Sums of squares for a spin-½ chain with XYY, XX and Z terms

Each site n ∈ ℤ has a spin ½, with Pauli matrices Xₙ, Yₙ, Zₙ, and

H = Σₙ [XₙYₙ₊₁Yₙ₊₂ + 1.5 XₙXₙ₊₁ + 0.25 Zₙ].

Bound the ground-state energy per site, e, by writing H as a constant plus squares.

Bounds are rounded outwards (lower ones down, upper ones up), but values after ≈ are rounded to the nearest. Gaps come from the printed numbers.

Term by term, e ≥ −2.75. Anticommuting terms do better, with a term shared among its translates where that helps: (0.5X₁Y₂Y₃ + 0.5X₃Y₄Y₅ + 1.5X₃X₄ + 0.25Z₃)² = 2.8125, so e ≥ −√2.8125 ≥ −1.678.

A square A†A has a nonnegative mean, and a Pauli string's lies in [−1, 1]. Write ≃ for equality once summed over translates.
A = 7 + Z₃ + 6X₃X₄ + 2X₁Y₂Y₃ + 2X₃Y₄Y₅ has A†A = 94 + 14Z₃ + 84X₃X₄ + 28X₁Y₂Y₃ + 28X₃Y₄Y₅ ≃ 94 + 14Z₁ + 84X₁X₂ + 56X₁Y₂Y₃.
The summand of H is then ≃ (1/56) A†A − 47/28, so e ≥ −47/28 ≈ −1.6786. That does no better than the anticommuting sets.

Matrix-product states of bond dimension χ give e ≤ −1.6552 (χ = 2) and −1.6582 (χ = 4 to 32). The best product state found has −1.5104, which puts the correlation energy at about 0.1478. Gaps to −1.6582 below are fractions of that.

A semidefinite program finds the best squares built from all strings, of limited length, in a window of sites, with leftover terms of H bounded by their size:

most factors | most sites spanned | window | strings | e ≥ | gap | time
1 | 1 | 4 | 13 | −2.515 | 580% | 0.02 s
1 | 1 | 12 | 37 | −2.513 | 578% | 0.04 s
2 | 2 | 4 | 40 | −1.789 | 88% | 0.03 s
2 | 2 | 10 | 112 | −1.738 | 54% | 0.4 s
2 | 3 | 6 | 100 | −1.706 | 32% | 0.3 s
3 | 3 | 4 | 112 | −1.789 | 88% | 0.2 s
3 | 3 | 6 | 208 | −1.6611 | 2.0% | 3 s
2 | 3 | 10 | 184 | −1.697 | 26% | 3 s

So −1.6611 ≤ e ≤ −1.6582. The lower bound comes from the row (3, 3, 6), by a separate certificate that is not printed. The row (2, 3, 6) falls from −1.706 to −1.724 when the squares may not use Yₙ anywhere, −1.717 without XₙYₙ₊₁, −1.713 without XₙXₙ₊₁, −1.712 without XₙXₙ₊₂, −1.711 without XₙZₙ₊₁, −1.710 without the identity, −1.710 without YₙZₙ₊₁ and −1.708 without Xₙ. Other strings, which it uses no more than these, were not tested.

uncertified mean | best row's optimum | trial state
XₙYₙ₊₁Yₙ₊₂ | −0.276 | −0.267
XₙXₙ₊₁ | −0.910 | −0.914
Zₙ | −0.076 | −0.077